Two-sided bounds on the π ionization energies of oxamide

Oxamide, C₂H₄N₂O₂, is the planar all-trans zigzag NH₂–C(O)–C(O)–NH₂, numbered 1 to 4 in that order, with O5 on C2 and O6 on C3. Its chain bonds lie in the yz plane at ±30° to +y, with the even atoms towards +z, and all its angles are 120°. Its bonds, and their symmetric copies, are N1–C2 = 1.35, C2–C3 = 1.52, C2–O5 = 1.23 and N–H = 1.01 Å. Ĥ is the Coulomb Hamiltonian of 8 π electrons (38 more are frozen) in 6 orbitals: π₁² π₂² π₃² π₄² of Hartree–Fock (RHF) in cc-pVDZ, and the 2 virtual π combinations closest to the STO-3G space. Its rounded integrals define a finite-basis problem, not the continuum one. Energies are in eV, with totals counted from E(RHF) = −336.749 Eh. The Fock levels are π₁ −16.71 (23% each on C2 and C3), π₂ −14.85 (18% each on O5 and O6), π₃ −11.55 (28% each on N1 and N4), π₄ −11.22 (31% each on N1 and N4), π₅ 4.92 (27% each on C2 and C3) and π₆ 9.88 (35% each on C2 and C3). Percentages are uncertified weights of orbitals on atoms and, below, of vectors in excitations i → a of the RHF determinant (only the largest are listed).

ψ is the lowest of 57 ¹Ag states (in C₂h). Bound the vertical ionization energies I₁ ≤ I₂ ≤ …, counted within each symmetry, to ²Au and ²Bg states of C₂H₄N₂O₂⁺ in the same orbitals, with trial spaces of up to n + 1 holes and n particles (1h, 2h1p, …) and sharp floors under higher levels. Bounds are rounded outwards. Widths are taken from the printed bounds; other table entries, intermediate steps and diagnostics use unrounded values.

As exceptions, the intervals for I + ε and comparisons between bounds come from the printed numbers. In the tables, the Ritz value θ₁ is an upper bound, and so is rounded up.

A converged Temple bound fixes ψ's energy at −1.2241. Counted from there, Ritz values θ_j are upper bounds on I_j. Let W be the Gram matrix of their residuals, with W₁₁ = σ₁². Let β_m be level m + 1, rounded down after an untimed diagonalization and proved by a Cholesky factorization, so that I_(m+1) ≥ β_m. If θ_m < β_m, the eigenvalues of the m×m matrix θ_j δ_jk − W_jk/√((β_m − θ_j)(β_m − θ_k)) are lower bounds on I₁ to I_m (Lehmann; Temple for m = 1).

²Au has 105 states, beginning with 89% π₄ hole, 69% π₁ hole, 43% π₄² → π₅ and 29% π₂ π₃ → π₅, and β₁ = 14.92, β₂ = 15.92 and β₃ = 19.34. The bare π₄ hole has θ = 11.223 + 1.224, and 38% of its variance is from 2h1p terms; its largest part is 19% π₁ π₂ π₄ → π₅ π₆. At 3h2p, θ₁ = 10.375, θ₂ = 15.108, W₁₁ = 3.261, W₂₂ = 5.923 and |W₁₂| = 0.1450. Temple gives I₁ ≥ 10.375 − 3.261/(14.92 − 10.375) ≈ 9.65. For m = 2 the diagonal is 10.375 − 3.261/5.545 = 9.79 and 15.108 − 5.923/0.812 = 7.81, and the coupling 0.1450/√(5.545×0.812) = 0.0683, so I₁ ≥ 7.81 and I₂ ≥ 9.78.
space | size | ms | θ₁ | σ₁ | I₁ ≥ (m = 1) | I₁ ≥ (m = 2) | I₁ ≥ (m = 3) | I₂ without β₁
1h | 2 | 0.7 | 12.45 | 6.50 | −4.65 | – | – | ≤ 17.94
2h1p | 18 | 0.9 | 11.51 | 5.63 | 2.20 | – | 4.86 | [6.14, 16.16]
3h2p | 60 | 1 | 10.38 | 1.81 | 9.65 | 7.81 | 10.01 | [12.64, 15.11]
4h3p | 95 | 2 | 10.33 | 1.10 | 10.05 | 10.09 | 10.18 | [14.63, 14.96]
At 3h2p, m = 3 is 2.0 times as tight as Temple. At 3h2p, m = 2 is 3.5 times looser than Temple.

²Bg has 105 states, beginning with 88% π₃ hole, 75% π₂ hole, 59% π₃ π₄ → π₅ and 34% π₂ π₄ → π₅, and β₁ = 13.21, β₂ = 17.67 and β₃ = 19.92. The bare π₃ hole has θ = 11.551 + 1.224, and 38% of its variance is from 2h1p terms; its largest part is 19% π₁ π₂ π₃ → π₅ π₆. At 3h2p, Temple gives I₁ ≥ 10.671 − 1.843²/(13.21 − 10.671) ≈ 9.33.
space | size | ms | θ₁ | σ₁ | I₁ ≥ (m = 1) | I₁ ≥ (m = 2) | I₁ ≥ (m = 3) | I₂ without β₁
1h | 2 | 0.7 | 12.78 | 6.48 | −83.88 | −7.81 | – | [4.22, 16.08]
2h1p | 18 | 0.7 | 11.78 | 5.58 | −9.97 | 4.05 | −27.88 | [7.58, 14.53]
3h2p | 60 | 1 | 10.68 | 1.84 | 9.33 | 10.18 | 10.29 | [12.06, 13.40]
4h3p | 95 | 2 | 10.62 | 1.08 | 10.16 | 10.44 | 10.48 | [13.03, 13.25]
At 3h2p, m = 3 is 3.5 times as tight as Temple.

The best bounds, including those from β, compare with Koopmans' theorem (ε is the Fock level, as rounded) as follows, for the distinct tabulated levels enclosed to within 2 eV:
state | largest part | I | width/I | Koopmans' −ε | I + ε
1 ²Au | 89% π₄ hole | [10.18, 10.33] | 1.5% | 11.22 | [−1.04, −0.89]
1 ²Bg | 88% π₃ hole | [10.48, 10.62] | 1.3% | 11.55 | [−1.07, −0.93]
2 ²Bg | 75% π₂ hole | [13.21, 13.25] | 0.30% | 14.85 | [−1.64, −1.60]
2 ²Au | 69% π₁ hole | [14.92, 14.96] | 0.27% | 16.71 | [−1.79, −1.75]